Closed-form bounds for a C₁₉H₁₁ radical with one square and four hexagons in the Hubbard model

The molecule is C₁₉H₁₁, with the SMILES [CH]1C=Cc2cccc3c2c1cc1ccc2c(c13)C=C2. Its 19 carbons, numbered in that order, have one π orbital each, and the 23 bonds are 1–2–…–17, 18–19, 1–10, 4–9, 8–17, 12–17, 15–19 and 16–18. The Hamiltonian is H = −t Σ hᵢⱼ + U Σ nᵢ↑nᵢ↓, where hᵢⱼ = Σσ (c†ᵢσ cⱼσ + h.c.) hops along a bond. Here t = 1 and U = 8, so energies are in units of t.

We bracket E₀, the lowest energy of this finite lattice model with 19 π electrons, from the bond graph and its spectrum. Working figures are rounded, while bounds come from interval arithmetic.

Bounds are rounded outwards (lower ones down, upper ones up), and working figures to the nearest. Gaps and percentages come from the printed bounds, and a percentage after “at least” is rounded down.

The graph is bipartite, with the 10 atoms 1, 3, 5, 7, 9, 11, 13, 15, 17 and 18 on one sublattice and nine on the other, so by Lieb's theorem the ground state has spin 1/2. Its adjacency matrix A has one zero eigenvalue, and the others are ±x, where y = x² solves y⁹ − 23y⁸ + 216y⁷ − 1080y⁶ + 3145y⁵ − 5475y⁴ + 5608y³ − 3158y² + 813y − 47 = 0. So x = 2.5779, 2.2771, 1.8006, 1.7203, 1.3821, 1.0841, 1, 0.8964 and 0.2807. Dropping the repulsion gives E₀ ≥ −2Σx ≥ −26.039.

At half filling the repulsion equals 4Σ(nᵢ − 1)². Give each atom all of its repulsion and half of each hop. Its d neighbours act as one orbital with hopping √d/2, so that star's lowest energy is 2 − √(4 + d). With 11 of degree 2 and eight of degree 3, E₀ ≥ −11×0.4495 − 8×0.6458 = −10.1109.

Langer and Mattis's bound splits H − 38 by spin, into two copies of Tσ + 2Σsᵢ(nᵢσ − ½), where Tσ is one spin's hopping and sᵢ = 2nᵢ,−σ − 1 = ±1 is conserved. With s the diagonal matrix of those signs, each is at least −½tr√(A² + 4 − 2(As + sA)). Changing sign on one sublattice reverses only the last term, so by concavity it can be dropped:
E₀ ≥ 38 − tr√(A² + 4) ≈ 38 − 2(3.2628 + 3.0307 + 2.6911 + 2.6381 + 2.4311 + 2.2749 + 2.2361 + 2.1917 + 2.0196) − 2 = −9.5522, and the certified bound is E₀ ≥ −9.553.

For upper bounds, let the two spins fill the negative levels of −A with opposite staggered potentials ±Δ. At Δ = 3.7, with ω = √(x² + Δ²), each eigenvalue ±x contributes −x²/ω to the hopping energy and Δ/ω to the total staggered moment.

x | eigenvalues | ω | x²/ω | Δ/ω
2.5779 | 2 | 4.5095 | 1.4737 | 0.8205
2.2771 | 2 | 4.3446 | 1.1935 | 0.8516
1.8006 | 2 | 4.1149 | 0.7879 | 0.8992
1.7203 | 2 | 4.0804 | 0.7253 | 0.9068
1.3821 | 2 | 3.9497 | 0.4836 | 0.9368
1.0841 | 2 | 3.8556 | 0.3048 | 0.9596
1.0000 | 2 | 3.8328 | 0.2609 | 0.9654
0.8964 | 2 | 3.8070 | 0.2111 | 0.9719
0.2807 | 2 | 3.7106 | 0.0212 | 0.9971
0.0000 | 1 | 3.7000 | 0.0000 | 1.0000

The hopping energy is −10.9240, and the moment per atom is m = 0.92725. Each atom's double occupancy is (1 − mᵢ²)/4, and uneven moments only lower the total, so this spin-density wave's repulsion is at most 38(1 − m²) ≈ 5.3279, and E₀ ≤ −5.596. A self-consistent unrestricted determinant reaches −5.603, with |n↑ − n↓| = 0.94 (1, 2, 3, 5, 6, 7, 11, 13, 14, 18, 19) and 0.91 (4, 8, 9, 10, 12, 15, 16, 17) on the atoms in brackets.

A product of singlets puts the six-electron ground state on the hexagons {1, 2, 3, 4, 9, 10} and {12, 13, 14, 15, 16, 17} (at most −2.0481 each) and the two-electron one on 5–6, 7–8 and 18–19 (4 − √20 = −0.4721 each), and leaves one electron on atom 11. The other eight bonds average to zero, so E₀ ≤ −5.512.

With the unrestricted determinant, −9.553 ≤ E₀ ≤ −5.603, a gap of 70% of that state's binding energy from separate atoms. A matrix-product state of bond dimension 200 reaches −7.093, so at least 37% of that gap is on the upper side. Redoing the closed-form constructions at other U gives:

U | E₀ ≥ | ≤ spin-density wave | ≤ product of singlets | gap to the best of these
0.5 | −23.931 | −23.669 | −19.847 | 1.1%
1 | −22.083 | −21.314 | −17.886 | 3.6%
2 | −18.998 | −16.751 | −14.527 | 13%
4 | −14.557 | −10.416 | −9.822 | 40%
16 | −5.422 | −2.854 | −2.859 | 90%